Local energies for the Bose–Hubbard model on the complete bipartite graph of 3 + 3 sites

The bonds ⟨ij⟩ are 1–4, 1–5, 1–6, 2–4, 2–5, 2–6, 3–4, 3–5, 3–6. N bosons have H = −Σ t(bᵢ†bⱼ + bⱼ†bᵢ) + Σ U nᵢ(nᵢ − 1)/2. Enclose the lowest eigenvalue E₀ for
  (a) N = 3; t = 1; U = 3
  (b) N = 3; t = 1; U = 2
  (c) N = 3; t = 1; U = 6

Bounds are rounded outwards (lower ones down, upper ones up). Percentages come from the rounded numbers as printed.

(a) Use the symmetric wavefunction ψ of the N positions, labelled by the sites' occupations. A hop from a site with n bosons then carries a factor n. No off-diagonal element is positive, so by Perron–Frobenius some ground state is nonnegative and has every symmetry. Up to the site permutations (1 4 2 5 3 6) and (1 2), the amplitudes (with their weights) are ψ₁ on 300000 (6), ψ₂ on 210000 (36), ψ₃ on 200100 (54), ψ₄ on 111000 (12), ψ₅ on 110100 (108). The weight w counts the configurations that share an amplitude, times N!/Π nᵢ!. H is symmetric for the squared norm Σ wψ², and ⟨H⟩ = Σ wψ(Hψ)/Σ wψ². On the amplitudes, H acts as
  (Hψ)₁ = 9ψ₁ − 9ψ₃
  (Hψ)₂ = 3ψ₂ − 3ψ₃ − 6ψ₅
  (Hψ)₃ = −ψ₁ − 2ψ₂ + ψ₃ − 4ψ₅
  (Hψ)₄ = −9ψ₅
  (Hψ)₅ = −2ψ₂ − 2ψ₃ − ψ₄ − 4ψ₅
The row sums are 0, −6, −6, −9, −9, so E₀ ≥ −9 (Gershgorin).

For any positive ψ, the lowest level is a weighted average of the entry-by-entry ratios Hψ/ψ, as the overlap of ψ with that nonnegative ground state shows. So the least ratio is a lower bound (Barta), while ⟨H⟩ is an upper bound. ψ = (2, 3, 3, 5, 4) gives Hψ = (−9, −24, −21, −36, −33), with ratios −4.5, −8, −7, −7.2, −8.25. The least gives E₀ ≥ −33/4 = −8.25, and ⟨H⟩ = (−108 − 2592 − 3402 − 2160 − 14256)/(24 + 324 + 486 + 300 + 1728) = −417/53 ≤ −7.8679.

ψ = (6, 11, 10, 17, 15) gives Hψ = (−36, −87, −78, −135, −119), with ratios of about −6, −7.91, −7.8, −7.94, −7.93. The least gives E₀ ≥ −135/17 ≥ −7.9412, and ⟨H⟩ = (−1296 − 34452 − 42120 − 27540 − 192780)/(216 + 4356 + 5400 + 3468 + 24300) ≤ −7.9011.

ψ = (28, 57, 51, 89, 78) gives Hψ = (−207, −450, −403, −702, −617), with ratios of about −7.39, −7.89, −7.90, −7.89, −7.91. The least gives E₀ ≥ −617/78 ≥ −7.9103, and ⟨H⟩ = (−34776 − 923400 − 1109862 − 749736 − 5197608)/(4704 + 116964 + 140454 + 95052 + 657072) ≤ −7.9027.

Hence −7.9103 ≤ E₀ ≤ −7.9027, a gap of 0.096% of the trial energy's depth below the best unsymmetrized configuration (at 0). Numerically (uncertified) E₀ ≈ −7.90288, so the lower bound has 98% of the slack.

(b) Now
  (Hψ)₁ = 6ψ₁ − 9ψ₃
  (Hψ)₂ = 2ψ₂ − 3ψ₃ − 6ψ₅
  (Hψ)₃ = −ψ₁ − 2ψ₂ − 4ψ₅
  (Hψ)₄ = −9ψ₅
  (Hψ)₅ = −2ψ₂ − 2ψ₃ − ψ₄ − 4ψ₅
The row sums are −3, −7, −7, −9, −9, so E₀ ≥ −9.

ψ = (3, 4, 4, 6, 5) gives Hψ = (−18, −34, −31, −45, −42), with ratios −6, −8.5, −7.75, −7.5, −8.4. The least gives E₀ ≥ −17/2 = −8.5, and ⟨H⟩ = (−324 − 4896 − 6696 − 3240 − 22680)/(54 + 576 + 864 + 432 + 2700) = −2102/257 ≤ −8.1789.

ψ = (8, 13, 12, 18, 16) gives Hψ = (−60, −106, −98, −144, −132), with ratios of about −7.5, −8.15, −8.17, −8, −8.25. The least gives E₀ ≥ −33/4 = −8.25, and ⟨H⟩ = (−2880 − 49608 − 63504 − 31104 − 228096)/(384 + 6084 + 7776 + 3888 + 27648) ≤ −8.1955.

ψ = (37, 63, 58, 86, 78) gives Hψ = (−300, −516, −475, −702, −640), with ratios of about −8.11, −8.19, −8.19, −8.16, −8.21. The least gives E₀ ≥ −320/39 ≥ −8.2052, and ⟨H⟩ = (−66600 − 1170288 − 1487700 − 724464 − 5391360)/(8214 + 142884 + 181656 + 88752 + 657072) ≤ −8.1963.

Hence −8.2052 ≤ E₀ ≤ −8.1963, a gap of 0.11% of the trial energy's depth below the best unsymmetrized configuration (at 0). Numerically E₀ ≈ −8.19638, so the lower bound has over 99% of the slack.

(c) Now
  (Hψ)₁ = 18ψ₁ − 9ψ₃
  (Hψ)₂ = 6ψ₂ − 3ψ₃ − 6ψ₅
  (Hψ)₃ = −ψ₁ − 2ψ₂ + 4ψ₃ − 4ψ₅
  (Hψ)₄ = −9ψ₅
  (Hψ)₅ = −2ψ₂ − 2ψ₃ − ψ₄ − 4ψ₅
The row sums are 9, −3, −3, −9, −9, so E₀ ≥ −9.

ψ = (2, 3, 3, 6, 5) gives Hψ = (9, −21, −16, −45, −38), with ratios of about 4.5, −7, −5.33, −7.5, −7.6. The least gives E₀ ≥ −38/5 = −7.6, and ⟨H⟩ = (108 − 2268 − 2592 − 3240 − 20520)/(24 + 324 + 486 + 432 + 2700) = −4752/661 ≤ −7.1891.

ψ = (3, 9, 8, 20, 16) gives Hψ = (−18, −66, −53, −144, −118), with ratios of about −6, −7.33, −6.625, −7.2, −7.375. The least gives E₀ ≥ −59/8 = −7.375, and ⟨H⟩ = (−324 − 21384 − 22896 − 34560 − 203904)/(54 + 2916 + 3456 + 4800 + 27648) ≤ −7.2816.

ψ = (6, 19, 16, 42, 34) gives Hψ = (−36, −138, −116, −306, −248), with ratios of about −6, −7.26, −7.25, −7.29, −7.29. The least gives E₀ ≥ −124/17 ≥ −7.2942, and ⟨H⟩ = (−1296 − 94392 − 100224 − 154224 − 910656)/(216 + 12996 + 13824 + 21168 + 124848) ≤ −7.2856.

Hence −7.2942 ≤ E₀ ≤ −7.2856, a gap of 0.12% of the trial energy's depth below the best unsymmetrized configuration (at 0). Numerically E₀ ≈ −7.28574, so the lower bound has 98% of the slack.